Closed-form bounds for a C₁₈H₁₄ hydrocarbon with three hexagons in the Hubbard model

The molecule is C₁₈H₁₄, with the SMILES C(=Cc1cccc2ccccc12)c1ccccc1. Its 18 carbons, numbered in that order, have one π orbital each, and the 20 bonds are 1–2–…–12, 13–14–15–16–17–18, 1–13, 3–12, 7–12 and 13–18. The Hamiltonian is H = −t Σ hᵢⱼ + U Σ nᵢ↑nᵢ↓, where hᵢⱼ = Σσ (c†ᵢσ cⱼσ + h.c.) hops along a bond. Here t = 1 and U = 4, so energies are in units of t.

We bracket E₀, the lowest energy of this finite lattice model with 18 π electrons, from the bond graph and its spectrum. Working figures are rounded, while bounds come from interval arithmetic.

Bounds are rounded outwards (lower ones down, upper ones up), and working figures to the nearest. Gaps and percentages come from the printed bounds, and a percentage after “at least” is rounded down.

The graph is bipartite, with the nine atoms 1, 3, 5, 7, 9, 11, 14, 16 and 18 on one sublattice and nine on the other, so by Lieb's theorem the ground state has spin 0. Its adjacency matrix A has no zero eigenvalues, and the eigenvalues are ±x, where y = x² solves y⁹ − 20y⁸ + 164y⁷ − 720y⁶ + 1857y⁵ − 2903y⁴ + 2729y³ − 1465y² + 393y − 36 = 0. So x = 2.3752, 2.1369, 1.7321, 1.5014, 1.2799, 1 (twice), 0.8521 and 0.4168. Dropping the repulsion gives E₀ ≥ −2Σx ≥ −24.589.

At half filling the repulsion equals 2Σ(nᵢ − 1)². Give each atom all of its repulsion and half of each hop. Its d neighbours act as one orbital with hopping √d/2, so that star's lowest energy is 1 − √(1 + d). With 14 of degree 2 and four of degree 3, E₀ ≥ −14×0.7321 − 4×1.0000 = −14.2494.

Langer and Mattis's bound splits H − 18 by spin, into two copies of Tσ + Σsᵢ(nᵢσ − ½), where Tσ is one spin's hopping and sᵢ = 2nᵢ,−σ − 1 = ±1 is conserved. With s the diagonal matrix of those signs, each is at least −½tr√(A² + 1 − (As + sA)). Changing sign on one sublattice reverses only the last term, so by concavity it can be dropped:
E₀ ≥ 18 − tr√(A² + 1) ≈ 18 − 2(2.5771 + 2.3593 + 2.0000 + 1.8039 + 1.6242 + 2×1.4142 + 1.3138 + 1.0834) = −13.1802, and the certified bound is E₀ ≥ −13.181.

For upper bounds, let the two spins fill the negative levels of −A with opposite staggered potentials ±Δ. At Δ = 1.5, with ω = √(x² + Δ²), each eigenvalue ±x contributes −x²/ω to the hopping energy and Δ/ω to the total staggered moment.

x | eigenvalues | ω | x²/ω | Δ/ω
2.3752 | 2 | 2.8092 | 2.0082 | 0.5340
2.1369 | 2 | 2.6108 | 1.7490 | 0.5745
1.7321 | 2 | 2.2913 | 1.3094 | 0.6547
1.5014 | 2 | 2.1223 | 1.0622 | 0.7068
1.2799 | 2 | 1.9718 | 0.8308 | 0.7607
1.0000 | 4 | 1.8028 | 0.5547 | 0.8320
0.8521 | 2 | 1.7251 | 0.4209 | 0.8695
0.4168 | 2 | 1.5568 | 0.1116 | 0.9635

The hopping energy is −17.2030, and the moment per atom is m = 0.74752. Each atom's double occupancy is (1 − mᵢ²)/4, and uneven moments only lower the total, so this spin-density wave's repulsion is at most 18(1 − m²) ≈ 7.9418, and E₀ ≤ −9.261. A self-consistent unrestricted determinant reaches −9.280, with |n↑ − n↓| = 0.78 (1), 0.77 (2, 4, 6, 8, 14, 18), 0.76 (5, 9, 10, 11, 15, 16, 17), 0.68 (3, 12) and 0.67 (7, 13) on the atoms in brackets.

A product of singlets puts the six-electron ground state on the hexagons {3, 4, 5, 6, 7, 12} and {13, 14, 15, 16, 17, 18} (at most −3.6687 each) and the two-electron one on 1–2, 8–9 and 10–11 (2 − √8 = −0.8284 each). The other five bonds average to zero, so E₀ ≤ −9.822.

With the product of singlets, −13.181 ≤ E₀ ≤ −9.822, a gap of 34% of that state's binding energy from separate atoms. A matrix-product state of bond dimension 200 reaches −11.473, so at least 49% of that gap is on the upper side. Redoing the closed-form constructions at other U, with Δ retuned (to 0, the free determinant, for U ≤ 2), gives:

U | E₀ ≥ | ≤ spin-density wave | ≤ product of singlets | gap to the best of these
0.5 | −22.471 | −22.338 | −19.847 | 0.60%
1 | −20.604 | −20.088 | −17.886 | 2.6%
2 | −17.513 | −15.588 | −14.527 | 12%
8 | −8.485 | −4.896 | −5.512 | 54%
16 | −4.752 | −2.486 | −2.859 | 66%